8 to 18 fermions held together by a logarithmic potential

N identical fermions move in the three-dimensional continuum at zero total momentum, with H = Σpᵢ²/2m + Σv(rᵢⱼ) over all pairs and v(r) = ln r. Units are ħ = m = 1. They have two spin states. Bound the bottom E of the spectrum when these hold 5 + 3, 6 + 5 or 12 + 6 particles.

Bounds are rounded outwards (lower ones down, upper ones up), with each boson energy in the summary rounded up. Gaps come from the printed numbers.

Pairs. At zero total momentum H is the sum over pairs of ap² + v with a = 2/N (Hall–Post), so an even pair is above that operator's lowest even level, and an odd pair above its lowest odd one. Even pairs outnumber odd ones by at most Σ(column − row) over the Young diagram whose columns are the spin populations.
Stars. H is also half the sum, over each choice of a central particle, of the others moving independently around it in ap² + v with a = 1/(N − 1) (Lévy-Leblond). They must fill its levels by Pauli's rule. Let Fₙ be the sum of the lowest n states; labels such as 1p count the levels within a partial wave. A spin state with n particles then contributes [(N − n)Fₙ + nFₙ₋₁]/2.
Upper bounds come from determinants of oscillator orbitals, the lowest being exp(−r²/2s), filled in the order x, y, z, xx, xy, xz, yy, …. With Q quanta, their internal kinetic energy is (Q + (3/2)(N − 1))/2s, and their potential energy is a sum of Talmi integrals Iₖ, the means of v in the densities r²ᵏ exp(−r²/2s). As v is concave in r², any tangent α + λr² lies above it, and that solvable problem bounds E from the same side (envelope theory).

N = 5 + 3. At a = 1/4 the even and odd levels are at least 0.3511 and 0.9479. The diagram gives −10, so at least 19 of the 28 pairs are odd, and E ≥ 9 × 0.3511 + 19 × 0.9479 ≥ 21.17. At a = 1/7 the lowest states are at or above 0.0713 (1s), 0.6681 (1p ×3) and 0.8744 (2s), so E ≥ 1.5 F₅ + 2.5 F₄ + 2.5 F₃ + 1.5 F₂ = 1.5 × 2.9500 + 2.5 × 2.0756 + 2.5 × 1.4075 + 1.5 × 0.7394 ≥ 14.24. The determinant has Q = 7 and ⟨H⟩ = 8.75/s + 7I₀ + (71/4)I₁ − (1/2)I₂ + (15/4)I₃. At s = 0.625, I₀, I₁, … ≈ 0.1298, 0.4632, 0.6632, 0.8060, so ⟨H⟩ ≈ 14.000 + 11.821 and E ≤ 25.83. The tangent at r = 1.77 has α ≈ 0.07098 and λ ≈ 0.1596, so E ≤ 28α + 17.5√(16λ) ≤ 29.96.

N = 6 + 5. At a = 2/11 the even and odd levels are at least 0.1919 and 0.7887. The diagram gives −20, so on average at least 37.5 of the 55 pairs are odd, and E ≥ 17.5 × 0.1919 + 37.5 × 0.7887 ≥ 32.93. At a = 1/10 the lowest states are at or above −0.1070 (1s), 0.4898 (1p ×3), 0.6961 (2s) and 0.8620 (1d ×5), so E ≥ 2.5 F₆ + 6 F₅ + 2.5 F₄ = 2.5 × 2.9205 + 6 × 2.0585 + 2.5 × 1.3624 ≥ 23.05. The determinant has Q = 12 and ⟨H⟩ = 13.5/s + (775/64)I₀ + (525/16)I₁ − (27/32)I₂ + (141/16)I₃ + (135/64)I₄. At s = 0.491, I₀, I₁, … ≈ 0.0091630, 0.34250, 0.54250, 0.68535, 0.79646, so ⟨H⟩ ≈ 27.495 + 18.611 and E ≤ 46.11. The tangent at r = 1.63 has α ≈ −0.011420 and λ ≈ 0.18819, so E ≤ 55α + 27√(22λ) ≤ 54.31.

N = 12 + 6. At a = 1/9 the even and odd levels are at least −0.0543 and 0.5425. The diagram gives −75, so at least 114 of the 153 pairs are odd, and E ≥ 39 × (−0.0543) + 114 × 0.5425 ≥ 59.72. At a = 1/17 the lowest states are at or above −0.3723 (1s), 0.2245 (1p ×3), 0.4308 (2s), 0.5967 (1d ×5) and 0.7343 (2p ×3), so E ≥ 3 F₁₂ + 6 F₁₁ + 6 F₆ + 3 F₅ = 3 × 5.1841 + 6 × 4.4498 + 6 × 1.3287 + 3 × 0.7320 ≥ 52.41. The determinant has Q = 28 and ⟨H⟩ = 26.75/s + (1465/64)I₀ + (6037/64)I₁ − (1295/32)I₂ + (2753/32)I₃ − (1883/64)I₄ + (1257/64)I₅. At s = 0.35, I₀, I₁, … ≈ −0.160092, 0.173241, 0.373241, 0.516098, 0.627209, 0.718118, so ⟨H⟩ ≈ 76.429 + 37.623 and E ≤ 114.06. The tangent at r = 1.48 has α ≈ −0.10796 and λ ≈ 0.22827, so E ≤ 153α + 53.5√(36λ) ≤ 136.85.

Summary. The first bound puts every pair in the even level. The gap is between the best lower bound and the upper one, relative to the trial state's kinetic energy.
N | no Pauli rule | parity | stars | upper bound | gap
5 + 3 | 9.83 | 21.17 | 14.24 | 25.83 | 33% (parity)
6 + 5 | 10.55 | 32.93 | 23.05 | 46.11 | 48% (parity)
12 + 6 | −8.31 | 59.72 | 52.41 | 114.06 | 71% (parity)
Subtracting the energy of a Gaussian state of as many bosons proves that antisymmetry costs at least 21.17 − 10.49 = 10.68 for N = 8, 32.93 − 11.84 = 21.09 for N = 11 and 59.72 + 4.75 = 64.47 for N = 18.